Building Bazley's bound for ¹A₁, ³B₂ and ¹B₂ in Be₂Li⁹⁺ (isosceles triangle with apex angle 120°, R = 0.5 bohr)

Two electrons move in the continuum around fixed nuclei: Be(1) and Be(2) are each a distance R from Li, at an angle of 120°, where R = 0.5. In atomic units Ĥ = h₁ + h₂ + 1/r₁₂, with h = −∇²/2 − 4/r_Be(1) − 3/r_Li − 4/r_Be(2). Energies omit the nuclear repulsion, 2·12/0.5 + 16/0.866 ≈ 66.48. The point group is C2v, with Be(1) at (0, 0.43, −0.07), Li at (0, 0, 0.18) and Be(2) at (0, −0.43, −0.07). In each of the sectors ¹A₁ (totally symmetric), ³B₂ (transforming like y) and ¹B₂, the levels are E₀ ≤ E₁ ≤ …, with each multiplet counted once. Which configurations carry the lower bound on E₀?

Bounds are rounded outwards (lower ones down, upper ones up). Gaps and percentages come from the printed numbers.

The states of h below −5 are counted by the eigenvalues above 1 of its Birman–Schwinger kernel. Expanding that in 1518 Sturmians, with a bound on the rest, shows that eigenvalue number 14 is at most 0.968, so there are only 13: 6×a₁ + 3×b₂ + 3×b₁ + a₂. Gaussian orbitals |i⟩ approximate those, and 5×a₁ + 3×b₂ + a₂ + 2×b₁ more, marked °, allow for correlation. Bounds on their residuals prove h ≥ Σ eᵢ|i⟩⟨i| − 5(1 − P), where P projects on all 24. These are the main ones used below, with their radius about the centre of charge, their mean inverse distance from each kind of centre (which shows where they sit) and their e:

orbital | √⟨r²⟩ | ⟨1/r_Be(1)⟩ | ⟨1/r_Li⟩ | e
1a₁ | 0.437 | 2.51 | 3.19 | −21.391
1b₂ | 0.566 | 2.94 | 1.94 | −16.783
2a₁ | 0.641 | 1.86 | 2.61 | −11.908
3a₁ | 0.87 | 1.54 | 1.70 | −9.063
4a₁ | 1.0 | 1.36 | 1.19 | −7.938
3b₂ | 1.3 | 1.12 | 0.98 | −6.599
7a₁° | 0.98 | 1.64 | 2.08 | −4.393
8a₁° | 0.98 | 2.33 | 1.56 | −3.374
5b₂° | 0.95 | 1.93 | 1.85 | −2.189
6b₂° | 0.80 | 2.76 | 1.64 | −1.920

Without repulsion a configuration has its bare energy, the sum of its e. A state with an electron outside P is only known to lie above −21.391 − 5 = −26.391, a ceiling on every bound from these orbitals. Bazley's projection restores part of the repulsion: by Cauchy–Schwarz, 1/r₁₂ is at least the operator that is (Q r₁₂ Q)⁻¹ on a set Q of configurations and 0 elsewhere, so that replacement lowers every level. A bound is set either by an eigenvalue of the matrix inside Q or by something left outside. Q starts from the lowest configuration. Each later step adds the lowest one outside if that holds the bound down, and otherwise the one that gains most at that step. The first few give a certificate: with their bare energies D on a diagonal and a rounded matrix M ≥ Q r₁₂ Q, completing squares in D + M⁻¹ − x leaves as many negative ones as there are eigenvalues below x. That is done with the exact M⁻¹ and shown rounded, without terms under 0.0005, and rounding M and x can leave it a little below the table's row for the same configurations. The conclusions use each table's last row, and not these short certificates.

¹A₁ has 11·12/2 (a₁⊗a₁) + 6·7/2 (b₂⊗b₂) + 5·6/2 (b₁⊗b₁) + 2·3/2 (a₂⊗a₂) = 105 configurations. From above, 256 correlated Gaussians give −40.5437, which leaves 2.2383 to recover from bare (1a₁)².

added to Q | its bare energy | bound set by | E₀ ≥ | recovered
(1a₁)² | −21.391 − 21.391 = −42.782 | Q's matrix | −41.002 | 79.5%
(1b₂)² | −16.783 − 16.783 = −33.566 | Q's matrix | −40.915 | 83.4%
1a₁ 3a₁ | −21.391 − 9.063 = −30.454 | Q's matrix | −40.882 | 84.9%
1a₁ 7a₁° | −21.391 − 4.393 = −25.784 | Q's matrix | −40.855 | 86.1%
(2a₁)² | −11.908 − 11.908 = −23.816 | Q's matrix | −40.836 | 86.9%
1a₁ 4a₁ | −21.391 − 7.938 = −29.329 | Q's matrix | −40.820 | 87.7%
1a₁ 8a₁° | −21.391 − 3.374 = −24.765 | Q's matrix | −40.800 | 88.5%
all 105 |  | Q's matrix | −40.667 | 94.5%

For the first three, with x = −40.888:

rows of M | rows of M⁻¹, to four decimals | diagonal of D + M⁻¹ − x
0.563  −0.149  0.118 | 1.9138  0.3599  −0.2020 | 0.0198
−0.149  0.712  −0.143 | 0.3599  1.5205  0.2027 | 8.8425
0.118  −0.143  0.863 | −0.2020  0.2027  1.2200 | 11.6540

The quadratic form is about 11.654(v₃ − 0.017v₁ + 0.017v₂)² + 8.839(v₂ + 0.041v₁)² + 0.0014v₁². Outside Q nothing is below 1a₁ 2a₁ at −33.299, so E₀ ≥ −40.888, against the table's −40.882.

³B₂ has 11·6 (a₁⊗b₂) + 5·2 (b₁⊗a₂) = 76 configurations. From above, 256 correlated Gaussians give −36.7729, which leaves 1.4011 to recover from bare 1a₁ 1b₂.

added to Q | its bare energy | bound set by | E₀ ≥ | recovered
1a₁ 1b₂ | −21.391 − 16.783 = −38.174 | Q's matrix | −36.929 | 88.9%
1b₂ 3a₁ | −16.783 − 9.063 = −25.846 | Q's matrix | −36.887 | 91.9%
1b₂ 7a₁° | −16.783 − 4.393 = −21.176 | Q's matrix | −36.869 | 93.1%
1b₂ 2a₁ | −16.783 − 11.908 = −28.691 | Q's matrix | −36.854 | 94.2%
1a₁ 3b₂ | −21.391 − 6.599 = −27.990 | Q's matrix | −36.843 | 95.0%
1a₁ 5b₂° | −21.391 − 2.189 = −23.580 | Q's matrix | −36.832 | 95.8%
3a₁ 5b₂° | −9.063 − 2.189 = −11.252 | Q's matrix | −36.828 | 96.1%
all 76 |  | Q's matrix | −36.798 | 98.2%

For the first three, with x = −36.872:

rows of M | rows of M⁻¹, to four decimals | diagonal of D + M⁻¹ − x
0.804  −0.170  −0.073 | 1.3094  0.2477  0.1459 | 0.0074
−0.170  1.024  −0.213 | 0.2477  1.0679  0.2414 | 12.0939
−0.073  −0.213  1.017 | 0.1459  0.2414  1.0443 | 16.7403

The quadratic form is about 16.740(v₃ + 0.009v₁ + 0.014v₂)² + 12.090(v₂ + 0.020v₁)² + 0.0011v₁². Outside Q nothing is below 1b₂ 2a₁ at −28.691, so E₀ ≥ −36.872, against the table's −36.869.

¹B₂ has 11·6 (a₁⊗b₂) + 5·2 (b₁⊗a₂) = 76 configurations. From above, 256 correlated Gaussians give −35.6508, which leaves 2.5232 to recover from bare 1a₁ 1b₂.

added to Q | its bare energy | bound set by | E₀ ≥ | recovered
1a₁ 1b₂ | −21.391 − 16.783 = −38.174 | Q's matrix | −36.193 | 78.5%
1a₁ 3b₂ | −21.391 − 6.599 = −27.990 | Q's matrix | −36.148 | 80.3%
1a₁ 5b₂° | −21.391 − 2.189 = −23.580 | Q's matrix | −36.081 | 83.0%
1b₂ 4a₁ | −16.783 − 7.938 = −24.721 | Q's matrix | −36.046 | 84.3%
1b₂ 8a₁° | −16.783 − 3.374 = −20.157 | Q's matrix | −36.007 | 85.9%
1b₂ 2a₁ | −16.783 − 11.908 = −28.691 | Q's matrix | −35.986 | 86.7%
1a₁ 6b₂° | −21.391 − 1.920 = −23.311 | Q's matrix | −35.967 | 87.5%
all 76 |  | Q's matrix | −35.842 | 92.4%

For the first three, with x = −36.083:

rows of M | rows of M⁻¹, to four decimals | diagonal of D + M⁻¹ − x
0.505  −0.124  −0.095 | 2.1069  0.2761  0.3131 | 0.0159
−0.124  1.266  −0.282 | 0.2761  0.8862  0.3110 | 8.9792
−0.095  −0.282  0.888 | 0.3131  0.3110  1.2584 | 13.7614

The quadratic form is about 13.761(v₃ + 0.023v₁ + 0.023v₂)² + 8.972(v₂ + 0.030v₁)² + 0.0007v₁². Outside Q nothing is below 1b₂ 2a₁ at −28.691, so E₀ ≥ −36.083, against the table's −36.081.

Taking out of the full Q every configuration with an orbital of one symmetry lowers the bounds by:

orbitals | ¹A₁ | ³B₂ | ¹B₂
a₁ | 2.115 (to bare (1a₁)²) | 1.376 (to bare 1a₁ 1b₂) | 2.332 (to bare 1a₁ 1b₂)
b₂ | 0.123 | 1.376 (to bare 1a₁ 1b₂) | 2.332 (to bare 1a₁ 1b₂)
b₁ | 0.028 | 0.005 | 0.026
a₂ | 0.004 | 0.005 | 0.026

The full bounds took 12 s. In the vector that attains each (uncertified), the slack comes from the projected repulsion and from replacing h by e. Those two parts reach from the unrounded bound up to that vector's own true energy, and so need not add up to the gap to the Gaussians' upper bound. That gap is also given relative to the ionization energy (the ion's ground energy, from a separate trial function, less this level's upper bound: −21.387 + 40.543 = 19.156 for ¹A₁, −21.387 + 36.772 = 15.385 for ³B₂, −21.387 + 35.650 = 14.263 for ¹B₂).

sector | leading weights | true − projected repulsion | ⟨h₁ + h₂⟩ − bare | gap
¹A₁ | (1a₁)² 0.994, (1b₂)² 0.0031, 1a₁ 3a₁ 0.00077 | 2.1732 − 2.0508 = 0.1224 | 0.0099 | 0.1233 (0.64%)
³B₂ | 1a₁ 1b₂ 0.998, 1b₂ 3a₁ 0.00049, 1b₂ 2a₁ 0.00036 | 1.3765 − 1.3600 = 0.0165 | 0.0090 | 0.0251 (0.16%)
¹B₂ | 1a₁ 1b₂ 0.995, 1a₁ 3b₂ 0.0015, 1b₂ 2a₁ 0.0010 | 2.4614 − 2.2701 = 0.1913 | 0.0140 | 0.1912 (1.3%)